A strict-correlation bound on the ground state of three electrons hopping on 8 sites of a square lattice

A finite lattice model has three spin-polarized electrons, at most one per site. The sites are A (0,0), B (1,0), C (2,0), D (0,1), E (1,1), F (2,1), G (1,2), H (2,2):

  A B C
  D E F
    G H

The softened Coulomb pair energy 500/√(r² + 4) is rounded to w = 224, 204, 177, 167, 144 at squared distances r² = 1, 2, 4, 5, 8. An attraction −w to each of A, F and H (−320 on the site itself) gives the rounded site energies v = A −631, B −595, C −578, D −568, E −632, F −711, G −595, H −688. With n_i counting the particles on site i, the Hamiltonian is Ĥ = T + Σ v_i n_i + W, where W is the total repulsion and T hops with amplitude −t = −20 along the bonds AB, AD, BC, BE, CF, DE, EF, EG, FH, GH. E₀ is its lowest eigenvalue.

Bounds are rounded outwards (lower ones down, upper ones up). Gaps come from the printed numbers.

The pair energies are
    B   C   D   E   F   G   H
A 224 177 224 204 167 167 144
B     224 204 224 204 177 167
C         167 204 224 167 177
D             224 177 204 167
E                 224 224 204
F                     204 224
G                         224

Upper bounds. Without hopping, the best configuration (list of occupied sites) is AFH, with repulsion 167 + 144 + 224 = 535 and site energy −2030, so E₀ ≤ −1495. A trial vector from diagonalizing 56 states gives E₀ ≤ −1515.537, with ⟨n⟩ = A 0.92, B 0.04, C 0.04, D 0.04, E 0.04, F 0.92, G 0.04, H 0.96. Gaps are relative to the 20.537 that hopping gains.

Lower bounds. For any potential u, Ĥ = (T + Σ (v_i + u_i) n_i) + (W − Σ u_i n_i). The first part describes free fermions, and is at least the sum of its lowest filled levels, which are rounded down here. The second is classical, and is at least its minimum over the 56 configurations.
1. Take u = 0. The filled levels sum to −729.524 − 681.894 − 654.344 = −2065.762. The classical minimum is 498, at ACH. So E₀ ≥ −1567.762 (gap 254%).
2. Take u = −v, which leaves bare hopping. The filled levels sum to −53.525 − 28.285 − 18.306 = −100.116. The classical minimum is 535 − 2030 = −1495, at AFH. So E₀ ≥ −1595.116 (gap 387%).
3. Take the mean field of the trial occupations, Σ_{j≠i} w_ij ⟨n_j⟩, rounded and shifted: u = (0, 255, 237, 229, 293, 78, 255, 44). The filled levels sum to −661.047 − 633.753 − 620.004 = −1914.804. The classical minimum is 595 − 785 = −190, at CEG. So E₀ ≥ −2104.804 (gap 2869%).
4. Maximize over u, which is Kohn–Sham theory with the strictly correlated functional, and round: u = (0, 47, 34, 20, 91, 78, 34, 31). The filled levels sum to −673.298 − 641.017 − 629.316 = −1943.631. The classical minimum is 595 − 169 = 426, at AEF (tied with AFG, AFH, BEH, BFG and CDH). So E₀ ≥ −1517.631 (gap 10%).

Before u is rounded, mixtures of the free ground states and of the classical minima share one density, A 0.89, B 0.06, C 0.05, D 0.05, E 0.05, F 0.90, G 0.04, H 0.96 (uncertified). The determinant of the filled levels is itself a trial state, with energy at most −1515.0. The gap of 2.094 has two sources: the trial vector lies 0.340 above step 4's sum of levels and 1.754 above its classical minimum. Eight of the vector's likeliest configurations are
configuration | repulsion W | Σu | W − Σu above its minimum | probability
AFH | 167 + 144 + 224 = 535 | 109 | 0 | 0.809
ACH | 177 + 144 + 177 = 498 | 65 | 7 | 0.036
BFH | 204 + 167 + 224 = 595 | 156 | 13 | 0.035
AEH | 204 + 144 + 204 = 552 | 122 | 4 | 0.035
DFH | 177 + 167 + 224 = 568 | 129 | 13 | 0.034
AFG | 167 + 167 + 204 = 538 | 112 | 0 | 0.032
ABH | 224 + 144 + 167 = 535 | 78 | 31 | 0.0035
EFH | 224 + 204 + 224 = 652 | 200 | 26 | 0.0034

Changing the hopping, with u optimized anew and each gap relative to that hopping's gain:
t | E₀ ≥, with u = 0 | E₀ ≥, best u | E₀ ≤ | gap
5 | −1535.7 | −1496.417 | −1496.301 | 8.9%
15 | −1554.6 | −1507.79 | −1506.64 | 9.9%
20 | −1567.8 | −1517.631 | −1515.537 | 10%
50 | −1671.4 | −1615.30 | −1606.21 | 8.2%
100 | −1892.7 | −1836.32 | −1820.38 | 4.9%
300 | −2876.7 | −2818.94 | −2799.82 | 1.5%